Bounds on the charge dispersion of a superconducting island with Josephson energy 12 cos φ + 10 cos 2φ + 3 cos 4φ

A superconducting island has H = 4(n − g)² + V in units of its charging energy e²/2C, with V = 12 cos φ + 10 cos 2φ + 3 cos 4φ. The phase φ has period 2π, and n = −i d/dφ counts Cooper pairs, with no cut-off. The offset charge is g. V has local minima of −12.6 at φ ≈ ±2.16; a local maximum of 1.00 at φ = π; a local maximum of 25.0 at φ = 0. Bound the charge dispersion, Δ, which is the ground energy at g = ½ minus that at g = 0.

Bounds, including derived ones, are rounded outwards (lower ones down, upper ones up). The relative width of Δ's interval comes from the printed numbers.

Gauging g away makes ψ periodic at g = 0 and antiperiodic at g = ½. Let E₀ be the lowest periodic level, and E₊ and E₋ the lowest even and odd antiperiodic ones, so that Δ = min(E₊, E₋) − E₀. In z = cos φ, V = 24z⁴ − 4z² + 12z − 7. Each of these states has the sign of a known function G, so μₜ = ∫zᵗ Gψ dφ are moments of a positive measure (Handy and Bessis). Write (H − E)Gh = GR, with primes for d/dz. Then ∫GRψ = 0 for h = zᵗ is their recursion, and their Hankel minors are nonnegative.
For E₀, with G = 1 and μ₀ = 1:
  R = (4z² − 4)h″ + 4zh′ + (24z⁴ − 4z² + 12z − 7 − E)h
  24μₜ₊₄ − 4μₜ₊₂ + 12μₜ₊₁ + [(4t² − 7) − E]μₜ − 4t(t − 1)μₜ₋₂ = 0
  μ₄ = (7 + E − 12μ₁ + 4μ₂)/24
  μ₅ = (3μ₁ + Eμ₁ − 12μ₂ + 4μ₃)/24
  μ₆ = (55 + E − 12μ₁ − 50μ₂ + 6Eμ₂ − 72μ₃)/144
  μ₂μ₄ − μ₃² = (7μ₂ + Eμ₂ − 12μ₁μ₂ + 4μ₂² − 24μ₃²)/24 ≥ 0
For E₊, with G = cos(φ/2) and μ₀ = 1:
  R = (4z² − 4)h″ + (8z − 4)h′ + (24z⁴ − 4z² + 12z − 6 − E)h
  24μₜ₊₄ − 4μₜ₊₂ + 12μₜ₊₁ + [2(2t² + 2t − 3) − E]μₜ − 4tμₜ₋₁ − 4t(t − 1)μₜ₋₂ = 0
  μ₄ = (6 + E − 12μ₁ + 4μ₂)/24
  μ₅ = (4 − 2μ₁ + Eμ₁ − 12μ₂ + 4μ₃)/24
  μ₆ = (54 + E + 36μ₁ − 104μ₂ + 6Eμ₂ − 72μ₃)/144
  μ₂μ₄ − μ₃² = (6μ₂ + Eμ₂ − 12μ₁μ₂ + 4μ₂² − 24μ₃²)/24 ≥ 0
For E₋, with G = sin(φ/2) and μ₀ = 1:
  R = (4z² − 4)h″ + (8z + 4)h′ + (24z⁴ − 4z² + 12z − 6 − E)h
  24μₜ₊₄ − 4μₜ₊₂ + 12μₜ₊₁ + [2(2t² + 2t − 3) − E]μₜ + 4tμₜ₋₁ − 4t(t − 1)μₜ₋₂ = 0
  μ₄ = (6 + E − 12μ₁ + 4μ₂)/24
  μ₅ = (−4 − 2μ₁ + Eμ₁ − 12μ₂ + 4μ₃)/24
  μ₆ = (54 + E − 60μ₁ − 104μ₂ + 6Eμ₂ − 72μ₃)/144
  μ₂μ₄ − μ₃² = (6μ₂ + Eμ₂ − 12μ₁μ₂ + 4μ₂² − 24μ₃²)/24 ≥ 0

An h with R > 0 contradicts this, and so excludes E. For G = 1 and E = −5.98,
  h = z⁸ − 4z⁷ + 3.2z⁶ + 10.6z⁵ − 19.9z⁴ + 19.85z³ − 6.73z² − 52.41z + 52.757
  h′ = 8z⁷ − 28z⁶ + 19.2z⁵ + 53z⁴ − 79.6z³ + 59.55z² − 13.46z − 52.41
  h″ = 56z⁶ − 168z⁵ + 96z⁴ + 212z³ − 238.8z² + 119.1z − 13.46
  R = 24z¹² − 96z¹¹ + 72.8z¹⁰ + 282.4z⁹ − 283.42z⁸ − 307.52z⁷ + 278.816z⁶ + 145.148z⁵ − 106.014z⁴ − 24.767z³ + 14.4366z² + 0.5022z + 0.02786
R is positive for −1 < z < 1, with minimum 0.0099 at z ≈ −0.946. As h > 0 too, the local energy E + R/h exceeds E, and E₀ > −5.98 (Barta).
For G = 1 and E = −5.966,
  h = −z⁸ + 4z⁷ − 3.2z⁶ − 10.65z⁵ + 20z⁴ − 20z³ + 6.8z² + 52.85z − 53.128
  h′ = −8z⁷ + 28z⁶ − 19.2z⁵ − 53.25z⁴ + 80z³ − 60z² + 13.6z + 52.85
  h″ = −56z⁶ + 168z⁵ − 96z⁴ − 213z³ + 240z² − 120z + 13.6
  R = −24z¹² + 96z¹¹ − 72.8z¹⁰ − 283.6z⁹ + 285.834z⁸ + 304.064z⁷ − 278.0912z⁶ − 137.5879z⁵ + 101.048z⁴ + 22.88z³ − 11.5192z² − 0.7829z + 0.534352
R is positive for −1 < z < 1, with minimum 0.014 at z ≈ −0.320. Here h < 0, so the local energy E + R/h is below E, and E₀ < −5.966.
For G = sin(φ/2) and E = −5.956,
  h = z⁸ − 10z⁷ + 19z⁶ + 20z⁵ − 70z⁴ + 59.4z³ − 63.6z² − 124.28z + 244.53
  h′ = 8z⁷ − 70z⁶ + 114z⁵ + 100z⁴ − 280z³ + 178.2z² − 127.2z − 124.28
  h″ = 56z⁶ − 420z⁵ + 570z⁴ + 400z³ − 840z² + 356.4z − 127.2
  R = 24z¹² − 240z¹¹ + 452z¹⁰ + 532z⁹ − 1588.044z⁸ − 633.96z⁷ + 1680.764z⁶ + 474.8z⁵ − 641z⁴ − 137.4936z³ + 79.7184z² + 11.18832z + 0.92068
R is positive for −1 < z < 1, with minimum 0.10 at z ≈ −0.958. Also h > 0, so E₋ > −5.956.
For G = sin(φ/2) and E = −5.94,
  h = −z⁸ + 30z⁷ − 50z⁶ − 56z⁵ + 185z⁴ − 156z³ + 169.4z² + 331z − 646.96
  h′ = −8z⁷ + 210z⁶ − 300z⁵ − 280z⁴ + 740z³ − 468z² + 338.8z + 331
  h″ = −56z⁶ + 1260z⁵ − 1500z⁴ − 1120z³ + 2220z² − 936z + 338.8
  R = −24z¹² + 720z¹¹ − 1196z¹⁰ − 1476z⁹ + 4712.06z⁸ + 2566.2z⁷ − 4679.4z⁶ − 2168.64z⁵ + 1592.26z⁴ + 670.16z³ − 136.724z² − 36.18z + 7.6176
R is positive for −1 < z < 1, with minimum 0.22 at z ≈ −0.410. Here h < 0, so the local energy E + R/h is below E, and E₋ < −5.94.
Together these prove 0.01 < E₋ − E₀ < 0.04. The table has the best bounds found as more moments are used, each with an exactly checked h. Diagonalization guides the search for E.

moments up to | E₀ | E₊ | E₋ | Δ | seconds
z⁴ | [−12.7, 25.3] | [−11.7, 26.1] | [−11.7, 26.2] | ≤ 38.8 | 0.1
z⁶ | [−10.8, 0.4] | [−5.1, 4.1] | [−9.2, −2.3] | ≤ 8.5 | 0.09
z⁸ | [−6.5, −5.4] | [−4.3, −1.9] | [−6.40, −5.47] | ≤ 1.03 | 0.09
z¹⁰ | [−6.17, −5.77] | [−3.39, −3.14] | [−6.03, −5.85] | ≤ 0.32 | 0.1
z¹² | [−5.979, −5.968] | [−3.251, −3.229] | [−5.954, −5.942] | [0.014, 0.037] | 0.1
z¹⁶ | [−5.973321, −5.973270] | [−3.239780, −3.239708] | [−5.947986, −5.947934] | [0.025284, 0.025387] | 0.2
z²⁰ | [−5.97329547, −5.97329532] | [−3.23974597, −3.23974584] | [−5.94796038, −5.94796027] | [0.02533494, 0.02533520] | 0.4

The last interval for Δ has a width of 1.0×10⁻⁵ times its midpoint. At g = ½ the ground state is odd about φ = 0 in this gauge, and the first excitation energy lies in [2.70821430, 2.70821454].

The same method gives Δ as the capacitance is scaled, with V and the unit of energy kept.

factor | Δ
0.5 | [0.213172, 0.213186]
1 | [0.02533494, 0.02533520]
2 | [0.001383784, 0.001383796]
3 | [0.000144106, 0.000144168]